Is there a gap in a qubit chain with the moves 0101 ↔ 1100 and 0111 ↔ 1101?

Each site of an infinite chain has the states |0⟩, |1⟩, and H = Σhᵢ, where hᵢ acts on 4 consecutive sites as P₁ + P₂ + (1/2)P₃, with orthogonal projectors on
P₁: |0101⟩ − |1100⟩
P₂: |0111⟩ − 2|1101⟩
P₃: the span of |0010⟩, |0100⟩, |1011⟩
Bound Δ, the infimum of the positive spectrum over all finite defects and domain walls between zero-energy states.

All bounds are rounded outwards (lower ones down, upper ones up). The percentage width comes from the printed bounds, as does the percentage after “at least”, which is rounded down.

The moves conserve the count N(1). Up to period 3, the repeating patterns on which no term acts are 0 and 1.

Upper bounds. H maps a finite defect in such patterns only to other shapes and positions of it, and any positive level among these is at least Δ (z is the Bloch phase per step, tried at ±1). A search of hundreds of defects for low levels gave these examples:
- …000 10011 000… and …000 1000101 000… form a closed class, which stays in place. On it 2H = [[3,−1], [−1,5]]. Here the lowest level is (4 − √2)/2 ≤ 1.293.
- …111 0 111… only hops, in steps of 2. On it 10H = 15 − 4z − 4z⁻¹. At z = 1 this is 7/10.
- …000 11 000… and …000 101 000… form a closed class, which stays in place. On it 2H = [[1,−1], [−1,3]]. Here the lowest level is (2 − √2)/2 ≤ 0.2929.
- …000 111… reaches more than 1000 shapes. Keeping 3, 10, 40, 200, 1000 of them, always adding the narrowest neighbour (widths up to 5, 6, 8, 10, 12), and minimizing ⟨H²⟩/⟨H⟩, which ignores zero modes, gives Δ ≤ 0.0971, 0.0894, 0.0789, 0.07801, 0.07794.

On 5 sites, h₁+h₂ splits the strings on which it acts into connected classes:
00010 (and 5 more with this spectrum): 1/2
00100: 1
00101 01100 (and 1 more with this spectrum): [[2,−1], [−1,1]]/2, characteristic polynomial 4x² − 6x + 1, eigenvalues (3 − √5)/4, (3 + √5)/4
00111 01101 (and 3 more with this spectrum): [[1,−2], [−2,4]]/5, eigenvalues 0, 1
01111 11011: [[2,−4], [−4,13]]/10, characteristic polynomial 10x² − 15x + 1, eigenvalues (15 − √185)/20, (15 + √185)/20
10111 11101: [[7,−4], [−4,8]]/10, characteristic polynomial 10x² − 15x + 4, eigenvalues (15 − √65)/20, (15 + √65)/20

On 7 sites, h₁+h₂+h₃+h₄ has these lowest classes:
0001111 0011011 (and 2 more with this spectrum): [[2,−4], [−4,13]]/10, characteristic polynomial 10x² − 15x + 1, eigenvalues (15 − √185)/20, (15 + √185)/20
the 9 strings connected to 0011111: eigenvalues 0.0706, 0.267, 0.326, 0.741, …
0101010 0111000 1100010 1101000: [[10,−5,−5,0], [−5,7,0,−4], [−5,0,10,0], [0,−4,0,13]]/10, characteristic polynomial 80x⁴ − 320x³ + 420x² − 194x + 19, eigenvalues 0.132, 0.748, 1.39, 1.73
0111110 1101110 1111010: [[2,−4,0], [−4,15,−4], [0,−4,8]]/10, characteristic polynomial 50x³ − 125x² + 67x − 4, eigenvalues 0.0681, 0.664, 1.77
0111111 1101111 1111011: [[2,−4,0], [−4,15,−4], [0,−4,13]]/10, characteristic polynomial 100x³ − 300x² + 219x − 15, eigenvalues 0.0763, 1.05, 1.87
1001111 1011011: [[1,−2], [−2,9]]/5, characteristic polynomial 5x² − 10x + 1, eigenvalues (5 − 2√5)/5, (5 + 2√5)/5
1010101 1011100 1110001 1110100: [[10,−5,−5,0], [−5,12,0,−4], [−5,0,5,0], [0,−4,0,13]]/10, characteristic polynomial 80x⁴ − 320x³ + 412x² − 182x + 15, eigenvalues 0.106, 0.732, 1.30, 1.86

Lower bounds. Let εₘ be the least nonzero level of m consecutive terms with open ends. Terms more than 3 apart commute, so their products are ≥ 0, and ‖h‖ ≤ 1. Squaring the block and adding its translates, as Knabe did, then gives Δ ≥ (mεₘ − 3²)/(m − 3), which no length below makes positive. More flexibly, a semidefinite program makes Σᵢⱼhᵢhⱼ/(m − |i − j|) − γΣhᵢ/m + Y⊗1 − 1⊗Y ≥ 0 on the block, where Y acts on the excited states of m − 1 terms, within each class of strings that they connect. Over all translates Y cancels and only distant products are missing, so H² ≥ γH and Δ ≥ γ.
m | largest matrix | εₘ ≥ | in the class of | unknowns in Y | γ | seconds
4 | 9 | 0.0681 | 0111110 | 82 | fails (≈ −0.23) | 0.09
5 | 13 | 0.0699 | 00001111 | 260 | fails (≈ −0.0070) | 0.2
6 | 37 | 0.0699 | 000001111 | 789 | 0.07716 | 1
7 | 93 | 0.0699 | 0000001111 | 2853 | 0.07783 | 7
8 | 178 | 0.0699 | 00000001111 | – | not run | 0.3
9 | 350 | 0.0699 | 000000001111 | – | not run | 0.6

What mattered at m = 6. Each version of that inequality is limited by a worst block state (uncertified), whose products at distance 0, 1, … add up to about the best γ, in units of its energy. With Y = 0 it has 9, 41, 7, 10, 33, <1% of its energy on successive terms, whereas Y forces equal shares.
version | % of its energy in the leading parts of h | products by distance | γ
Y = 0 | P₃: 49, P₁: 49, P₂: 2 | 0.753, 0.153, −0.306, −0.850, 0.001, 0.002 | none
no products beyond distance 3 | P₃: 66, P₁: 27, P₂: 7 | 0.671, −0.274, 0.020, −0.591 | none
full | P₃: 59, P₂: 41, the rest: <1 | 0.7033, −0.5120, −0.1052, −0.0170, 0.0075, 0.0005 | 0.07716

So 0.07783 ≤ Δ ≤ 0.07794, a width of 0.14% of the upper bound. The level ε₉ ≤ 0.0700, with ≈0, ≈0, ≈0, ≈0, ≈0, ≈0, 16, 50, 34% of its energy on successive terms (averaged over its degenerate states), lies at least 10% below Δ: the ends put it inside the bulk gap.